Casimir bounds for a Heisenberg magnet on a graph of six sites and ten bonds

Site i has spin sᵢ and spin vector Sᵢ (ħ = 1). Enclose the lowest eigenvalue E₀ of
  (a) H = 2S₁·S₂ + 2S₁·S₃ + S₁·S₄ + 2S₂·S₄ + 2S₂·S₅ + 2S₂·S₆ + 2S₃·S₄ + 2S₃·S₅ + 2S₃·S₆ + S₄·S₆, with spin 1/2 on sites 1, 4, 5 and 6; 1 on sites 2 and 3
  (b) H = S₁·S₂ + 2S₁·S₃ + S₁·S₄ + 2S₂·S₄ + 2S₂·S₅ + 2S₂·S₆ + 2S₃·S₄ + 2S₃·S₅ + 2S₃·S₆ + S₄·S₆, with spin 1 on sites 1, 2, 3, 4 and 6; 1/2 on site 5

Bounds are rounded outwards (lower ones down, upper ones up). Percentages come from the rounded numbers as printed.

(a) Giving each term its own lowest eigenvalue, E₀ ≥ −35/2. Larger blocks can do better, and the addition of angular momenta solves some of them.

If the spins of two groups of sites add up to p ≥ q, the scalar product of their spin vectors is at least −q(p + 1). Allowing stars (a site with some of its neighbours), write H as the sum of the left sides in
  (1/2)S₁·(S₂ + S₃ + S₄) ≥ −(1/2)·(1/2)·(7/2) = −7/8
  (3/2)S₂·(S₁ + S₄ + S₅ + S₆) ≥ −(3/2)·1·3 = −9/2
  (3/2)S₃·(S₁ + S₄ + S₅ + S₆) ≥ −9/2
  (1/2)S₄·(S₁ + S₂ + S₃ + S₆) ≥ −(1/2)·(1/2)·4 = −1
  (1/2)S₅·(S₂ + S₃) ≥ −(1/2)·(1/2)·3 = −3/4
  (1/2)S₆·(S₂ + S₃ + S₄) ≥ −7/8
The shared terms add up: 1/2 + 3/2 = 2 for S₁·S₂, S₁·S₃; 1/2 + 1/2 = 1 for S₁·S₄, S₄·S₆; 3/2 + 1/2 = 2 for S₂·S₄, S₂·S₅, S₂·S₆, S₃·S₄, S₃·S₅, S₃·S₆. So E₀ ≥ −25/2 = −12.5. Allowing fully connected groups gains nothing. Allowing bipartite blocks (two groups with every bond between them) gains nothing.

For an upper bound, take the state with
  S₁ + S₄ + S₅ + S₆ (spin 2) and S₂ + S₃ (spin 2) coupled to spin 0, with scalar product −6
In a group of sites at its largest spin p, Sᵢ acts as sᵢ/p times the group's spin, and an inner bond gives sᵢsⱼ. This gives ⟨H⟩ = 2·(−3/4) + 2·(−3/4) + 1/4 + 2·(−3/4) + 2·(−3/4) + 2·(−3/4) + 2·(−3/4) + 2·(−3/4) + 2·(−3/4) + 1/4 = −23/2 = −11.5.

Hence −12.5 ≤ E₀ ≤ −11.5, a gap of 8.7% of the trial energy's depth below the spectrum's mean (at 0). Numerically (uncertified) E₀ ≈ −11.5000, so the lower bound has all of the slack.

(b) Term by term, E₀ ≥ −30.

Allowing stars, write H as the sum of the left sides in
  (1/2)S₁·(S₃ + S₄) ≥ −(1/2)·1·3 = −3/2
  (1/2)S₂·(S₄ + S₅ + S₆) ≥ −(1/2)·1·(7/2) = −7/4
  S₂·(S₁ + S₄ + S₅ + S₆) ≥ −1·(9/2) = −9/2
  (3/2)S₃·(S₁ + S₄ + S₅ + S₆) ≥ −(3/2)·1·(9/2) = −27/4
  (1/2)S₄·(S₁ + S₂ + S₃ + S₆) ≥ −(1/2)·1·5 = −5/2
  (1/2)S₅·(S₂ + S₃) ≥ −3/4
  (1/2)S₆·(S₂ + S₃ + S₄) ≥ −(1/2)·1·4 = −2
Here 1/2 + 3/2 = 2 for S₁·S₃; 1/2 + 1/2 = 1 for S₁·S₄, S₄·S₆; 1/2 + 1 + 1/2 = 2 for S₂·S₄, S₂·S₅, S₂·S₆; 3/2 + 1/2 = 2 for S₃·S₄, S₃·S₅, S₃·S₆. So E₀ ≥ −79/4 = −19.75.

Over all pairs of a group with total spin S, Σ Sᵢ·Sⱼ = [S(S+1) − Σ sᵢ(sᵢ+1)]/2. Allowing fully connected groups, write H as the sum of the left sides in
  (1/2)S₂·(S₄ + S₅ + S₆) ≥ −7/4
  (3/4)S₂·(S₁ + S₄ + S₅ + S₆) ≥ −(3/4)·1·(9/2) = −27/8
  (1/2)S₃·(S₁ + S₅ + S₆) ≥ −7/4
  (3/4)S₃·(S₁ + S₄ + S₅ + S₆) ≥ −27/8
  (3/4)S₅·(S₂ + S₃) ≥ −(3/4)·(1/2)·3 = −9/8
  (1/4)S₆·(S₂ + S₃) ≥ −(1/4)·1·3 = −3/4
  (1/4)[S₁·S₂ + S₁·S₄ + S₂·S₄] ≥ (1/4)(0 − 3·2)/2 = −3/4
  (3/4)[S₁·S₃ + S₁·S₄ + S₃·S₄] ≥ (3/4)(0 − 3·2)/2 = −9/4
  (1/2)[S₂·S₄ + S₂·S₆ + S₄·S₆] ≥ (1/2)(0 − 3·2)/2 = −3/2
  (1/2)[S₃·S₄ + S₃·S₆ + S₄·S₆] ≥ −3/2
Here 1/2 + 3/4 + 1/4 + 1/2 = 2 for S₂·S₄, S₂·S₆, S₃·S₆; 1/2 + 3/4 + 3/4 = 2 for S₂·S₅, S₁·S₃, S₃·S₅; 3/4 + 1/4 = 1 for S₁·S₂; 3/4 + 3/4 + 1/2 = 2 for S₃·S₄; 1/4 + 3/4 = 1 for S₁·S₄; 1/2 + 1/2 = 1 for S₄·S₆. So E₀ ≥ −145/8 = −18.125. Allowing bipartite blocks gains nothing.

For an upper bound, take the state with
  S₁ + S₄ + S₅ + S₆ (spin 7/2) and S₂ + S₃ (spin 2) coupled to spin 3/2 up, with scalar product −9 and ⟨S₁ᶻ⟩ = ⟨S₄ᶻ⟩ = ⟨S₆ᶻ⟩ = 27/35, ⟨S₂ᶻ⟩ = ⟨S₃ᶻ⟩ = −3/5, ⟨S₅ᶻ⟩ = 27/70
The moments follow from a rule: if spins p and q are coupled to total spin S with Sᶻ = S, the first has the mean z component [S(S+1) + p(p+1) − q(q+1)]/(2S + 2). This gives ⟨H⟩ = −9/7 + 2·(−9/7) + 1 + 2·(−9/7) + 2·(−9/14) + 2·(−9/7) + 2·(−9/7) + 2·(−9/14) + 2·(−9/7) + 1 = −103/7 ≤ −14.7142.

Hence −18.125 ≤ E₀ ≤ −14.7142, a gap of 23% of the trial energy's depth below the spectrum's mean (at 0). Numerically E₀ ≈ −14.8193, so the lower bound has 97% of the slack.